Dicke model of 10 qubits with a direct dipole coupling

N = 10 qubits with Pauli matrices X, Y, Z couple to an untruncated mode through q = a + a† and y = ΣXᵢ/√N. In units of a's quantum,
H = a†a + 0.75ΣZᵢ + 0.6qy − 0.1y².
Enclose the ground energy E over all spin sectors, and ⟨q²⟩.

Bounds are rounded outwards (lower ones down, upper ones up), and product states' energies are rounded up. Gaps come from the printed numbers.

With |A|² = A†A, a†a = |a − a†|²/4 + q²/4 − 1/2, so the commuting coordinates x = (q, y) have the potential xᵀKx/4, with K = [1, 1.2; 1.2, −0.4]. The qubits' splitting is Δ = 1.5. If their total spin were an oscillator (Holstein–Primakoff), the squared frequencies would be the eigenvalues of diag(1, 1.5)(K + diag(0, 1.5)), so z² − 2.65z − 0.51 = 0 and z ≈ −0.180, 2.83. A negative root means that ⟨X⟩ = 0 is unstable at large N, so there is no estimate. A product state with ⟨X⟩ = 0.553, and each mode in its best Gaussian state, gives E ≤ −7.724. Ritz's method on 891 permutation-symmetric states about ⟨X⟩ = 0 gives E ≤ −7.945, a gain of C ≈ 0.221.

From below, subtract |A|²/4 for one operator A on each mode and each qubit, as if the ground state were a Gaussian in x.
For a: A = (a − a†) + 0.71q + 0.72y. Its commutator leaves (0.71 − 1)/2 = −0.145.
For a qubit: A = −icY + 1.38(X − y/√10) + (0.69q + 0.97y)/√10. Its own X has the weight 1.38 + (0.97 − 1.38)/10 = 1.339, so c = 1.5/1.339 ≈ 1.1202 makes the commutator supply 0.75Z. In the sum over the group, Σ(X − y/√N)² = N − y² and its cross terms cancel, so the group costs 10(c² + 1.38²)/4 ≤ 7.899.
Let W's rows be the linear forms in x that end each A. What is left of K is
K + diag(0, 1.38²) − WᵀW = [0.0198, 0.0195; 0.0195, 0.0451].
That is positive semidefinite, with the nonzero pivots 0.020, 0.026, so E ≥ −0.145 − 7.899 = −8.044.

With more digits, and with parts of W left out:
restriction | lower bound | gap/C | time
no x in the mode's A (adiabatic) | −8.229 | 1.3 | 10 ms
W diagonal | −8.706 | 3.4 | 10 ms
no q in the qubits' A | −8.256 | 1.4 | 10 ms
no y in the mode's A | −8.178 | 1.1 | 10 ms
no restriction | −8.012 | 0.30 | 10 ms

Re-optimized squares give H + 0.05q² ≥ −7.828 and H − 0.05q² ≥ −8.422. Subtracting E ≤ −7.945 and dividing shows 2.34 ≤ ⟨q²⟩ ≤ 9.54 in the ground state, where a's vacuum has 1.

With one thing changed, and C taken afresh in each row:
change | product state's ⟨X⟩ | its energy | oscillator estimate | E | gap/C
mode–qubit couplings × 0.25 | 0 | −7.600000 | −7.619546 | [−7.618146, −7.618108] | 0.0021
× 0.5 | 0 | −7.60000 | −7.65946 | [−7.65614, −7.65575] | 0.0070
× 0.75 | 0 | −7.6000 | −7.7539 | [−7.7397, −7.7360] | 0.027
× 1.5 | 0.909 | −10.662 | unstable | [−10.885, −10.697] | 5.4
× 2 | 0.969 | −16.319 | unstable | [−16.478, −16.331] | 12
each N × 4 | 0.573 | −30.695 | unstable | [−30.999, −30.835] | 1.2
each N × 20 | 0.578 | −153.207 | unstable | [−153.516, −153.335] | 1.4